Anticommuting sets for the XYZ model on an infinite stub chain

Each site has a spin ½ with Pauli matrices X, Y, Z, and a string is a product of these. H is the sum of h over all shifts of the site numbers by multiples of 3. Enclose the ground-state energy per cell, e₀, for
  (a) h = −X₁X₂ + 2X₁X₃ − X₃X₄ + 2Y₁Y₂ + 2Y₁Y₃ − 2Y₃Y₄ + 4Z₁Z₂ + 2Z₁Z₃ + 3Z₃Z₄
  (b) h = −3X₁X₂ − 3X₁X₃ − 3X₃X₄ − 2Y₁Y₂ − 2Y₁Y₃ − 2Y₃Y₄ + Z₁Z₂ + Z₁Z₃ + Z₃Z₄
  (c) h = 2X₁X₂ + X₁X₃ + 2X₃X₄ + 4Y₁Y₂ + Y₁Y₃ + 4Y₃Y₄ + Z₁Z₂ + Z₁Z₃ + 2Z₃Z₄

Bounds are rounded outwards (lower ones down, upper ones up). Percentages come from the rounded numbers as printed.

(a) Giving each term its own lowest eigenvalue, e₀ ≥ −19. After averaging the state over shifts, a string and its shifts have the same mean. These terms anticommute:
  X₁X₂ with Y₁Y₃, Z₁Z₃
  X₁X₃ with Y₁Y₂, Y₃Y₄, Z₁Z₂, Z₃Z₄
  X₃X₄ with Y₁Y₃, Z₁Z₃, Y₄Y₅, Y₄Y₆, Z₄Z₅, Z₄Z₆
  Y₁Y₂ with Z₁Z₃
  Y₁Y₃ with Z₁Z₂, Z₃Z₄
  Y₃Y₄ with Z₁Z₃, X₄X₅, X₄X₆, Z₄Z₅, Z₄Z₆
  Z₃Z₄ with X₄X₅, X₄X₆, Y₄Y₅, Y₄Y₆
A sum Σ aP of mutually anticommuting strings squares to Σ a², so it is at least −√(Σ a²). Splitting the terms into such groups,
  −X₃X₄ + 2Y₄Y₅ + 2Z₄Z₆ ≥ −√(1 + 4 + 4) = −3
  3Z₃Z₄ − X₄X₅ + 2Y₄Y₆ ≥ −√(9 + 1 + 4) = −√14
  −2Y₃Y₄ + 4Z₄Z₅ + 2X₄X₆ ≥ −√(4 + 16 + 4) = −2√6
and e₀ ≥ −3 − 2√6 − √14 ≥ −11.6407.

Putting a = ⟨P⟩ gives Σ⟨P⟩² ≤ 1 on any such set. These inequalities can be added with weights, even where the sets overlap. The weighted sets
  3 × {Z₃Z₄, X₄X₆, Y₄Y₅}
  1 × {Y₃Y₄, X₄X₆, Z₄Z₅}
  2 × {Y₃Y₄, X₄X₅, Z₄Z₆}
  3 × {X₃X₄, Y₄Y₆, Z₄Z₅}
add up to 2⟨X₁X₂⟩² + 4⟨X₁X₃⟩² + 3⟨X₃X₄⟩² + 3⟨Y₁Y₂⟩² + 3⟨Y₁Y₃⟩² + 3⟨Y₃Y₄⟩² + 4⟨Z₁Z₂⟩² + 2⟨Z₁Z₃⟩² + 3⟨Z₃Z₄⟩² ≤ 9. By Cauchy–Schwarz, with each squared coupling divided by its coefficient in that sum,
  ⟨h⟩² ≤ 9·(1/2 + 4/4 + 1/3 + 4/3 + 4/3 + 4/3 + 16/4 + 4/2 + 9/3) = 267/2,
so e₀ ≥ −√534/2 ≥ −11.5543.

For an upper bound, start from the uniform mixture with Z₁Z₂ = Z₁Z₃ = Z₃Z₄ = −1, repeated every three sites. With c = cos θ and s = sin θ, U = exp(iθG/2) has U†PU = cP + i·sPG if P anticommutes with G. Apply U, with all its repeats, in turn for
  G = Y₁Z₂X₃, c₁ = 12/13, s₁ = −5/13
  G = X₃Y₄Z₅, c₂ = 24/25, s₂ = 7/25
Only products of the fixed strings have nonzero means in the starting state, so ⟨X₁X₂⟩ = ⟨Y₁Y₂⟩ = 0, ⟨X₁X₃⟩ = ⟨Y₁Y₃⟩ = s₁c₂ = −24/65, ⟨X₃X₄⟩ = ⟨Y₃Y₄⟩ = c₁s₂ = 84/325, ⟨Z₁Z₂⟩ = −c₁c₂ = −288/325, ⟨Z₁Z₃⟩ = −c₂² = −576/625, ⟨Z₃Z₄⟩ = −c₁² = −144/169. This gives ⟨h⟩ = 2·(−24/65) − 84/325 + 2·(−24/65) − 2·(84/325) + 4·(−288/325) + 2·(−576/625) + 3·(−144/169) ≤ −10.1963.

Hence −11.5543 ≤ e₀ ≤ −10.1963, a gap of 13% of the trial energy's depth below the spectrum's mean (at 0). A ring of 12 sites gives −10.403 (uncertified).

(b) Term by term, e₀ ≥ −18. Grouping the terms,
  −3X₃X₄ + Z₄Z₅ − 2Y₄Y₆ ≥ −√(9 + 1 + 4) = −√14
  Z₃Z₄ − 2Y₄Y₅ − 3X₄X₆ ≥ −√(1 + 4 + 9) = −√14
  −2Y₃Y₄ − 3X₄X₅ + Z₄Z₆ ≥ −√(4 + 9 + 1) = −√14
and e₀ ≥ −3√14 ≥ −11.2250.

For an upper bound, start from the uniform mixture with X₁X₂ = X₁X₃ = X₃X₄ = 1, repeated every three sites. Apply U, with all its repeats, in turn for
  G = Y₁Z₂X₃, c₁ = 15/17, s₁ = −8/17
  G = Y₃Z₄X₅, c₂ = 24/25, s₂ = −7/25
  G = Z₁X₂Y₃, c₃ = 24/25, s₃ = −7/25
Then ⟨X₁X₂⟩ = c₂c₃ = 576/625, ⟨X₁X₃⟩ = c₁c₂² = 1728/2125, ⟨X₃X₄⟩ = c₁c₃² = 1728/2125, ⟨Y₁Y₂⟩ = −s₁ = 8/17, ⟨Y₁Y₃⟩ = −c₂s₃ = 168/625, ⟨Y₃Y₄⟩ = −s₂c₃ = 168/625, ⟨Z₁Z₂⟩ = s₁c₂c₃ = −4608/10625, ⟨Z₁Z₃⟩ = c₁c₂s₃ = −504/2125, ⟨Z₃Z₄⟩ = c₁s₂c₃ = −504/2125. This gives ⟨h⟩ = −3·(576/625) − 3·(1728/2125) − 3·(1728/2125) − 2·(8/17) − 2·(168/625) − 2·(168/625) − 4608/10625 − 504/2125 − 504/2125 ≤ −10.5682.

Hence −11.2250 ≤ e₀ ≤ −10.5682, a gap of 6.2% of the trial energy's depth below the spectrum's mean (at 0). A ring of 12 sites gives −10.653.

(c) Term by term, e₀ ≥ −18. Grouping the terms,
  2X₃X₄ + Z₄Z₅ + Y₄Y₆ ≥ −√(4 + 1 + 1) = −√6
  2Z₃Z₄ + 4Y₄Y₅ + X₄X₆ ≥ −√(4 + 16 + 1) = −√21
  4Y₃Y₄ + 2X₄X₅ + Z₄Z₆ ≥ −√(16 + 4 + 1) = −√21
and e₀ ≥ −√6 − 2√21 ≥ −11.6147.

The weighted sets
  6 × {Z₃Z₄, X₄X₆, Y₄Y₅}
  1 × {Y₃Y₄, X₄X₆, Z₄Z₅}
  3 × {X₃X₄, Y₄Y₅, Z₄Z₆}
  7 × {Y₃Y₄, X₄X₅, Z₄Z₆}
  3 × {X₃X₄, Y₄Y₆, Z₄Z₅}
add up to 7⟨X₁X₂⟩² + 7⟨X₁X₃⟩² + 6⟨X₃X₄⟩² + 9⟨Y₁Y₂⟩² + 3⟨Y₁Y₃⟩² + 8⟨Y₃Y₄⟩² + 4⟨Z₁Z₂⟩² + 10⟨Z₁Z₃⟩² + 6⟨Z₃Z₄⟩² ≤ 20. By Cauchy–Schwarz,
  ⟨h⟩² ≤ 20·(4/7 + 1/7 + 4/6 + 16/9 + 1/3 + 16/8 + 1/4 + 1/10 + 4/6) = 8201/63,
so e₀ ≥ −11.4095.

For an upper bound, take the state (unnormalized, with Z = 1 on ↑), repeated every three sites:
  −i|↑↑↑⟩ − 2|↑↑↓⟩ + 3|↑↓↑⟩ − 2i|↑↓↓⟩ − 2|↓↑↑⟩ + 3i|↓↑↓⟩ − 2i|↓↓↑⟩ − |↓↓↓⟩ on sites 3, 4 and 5, with ⟨X₃⟩ = ⟨Z₃⟩ = ⟨X₄⟩ = ⟨Z₄⟩ = 0, ⟨Y₃⟩ = ⟨Y₃Y₄⟩ = ⟨Y₄Y₅⟩ = −8/9, ⟨Y₄⟩ = 7/9, ⟨X₃X₄⟩ = ⟨Z₃Z₄⟩ = ⟨X₄X₅⟩ = ⟨Z₄Z₅⟩ = −4/9
A term's mean is the product of its parts' means in the blocks. This gives ⟨h⟩ = 2·(−4/9) + 2·(−4/9) + 4·(−8/9) + (7/9)·(−8/9) + 4·(−8/9) − 4/9 + 2·(−4/9) = −884/81 ≤ −10.9135.

Hence −11.4095 ≤ e₀ ≤ −10.9135, a gap of 4.5% of the trial energy's depth below the spectrum's mean (at 0). A ring of 12 sites gives −11.085.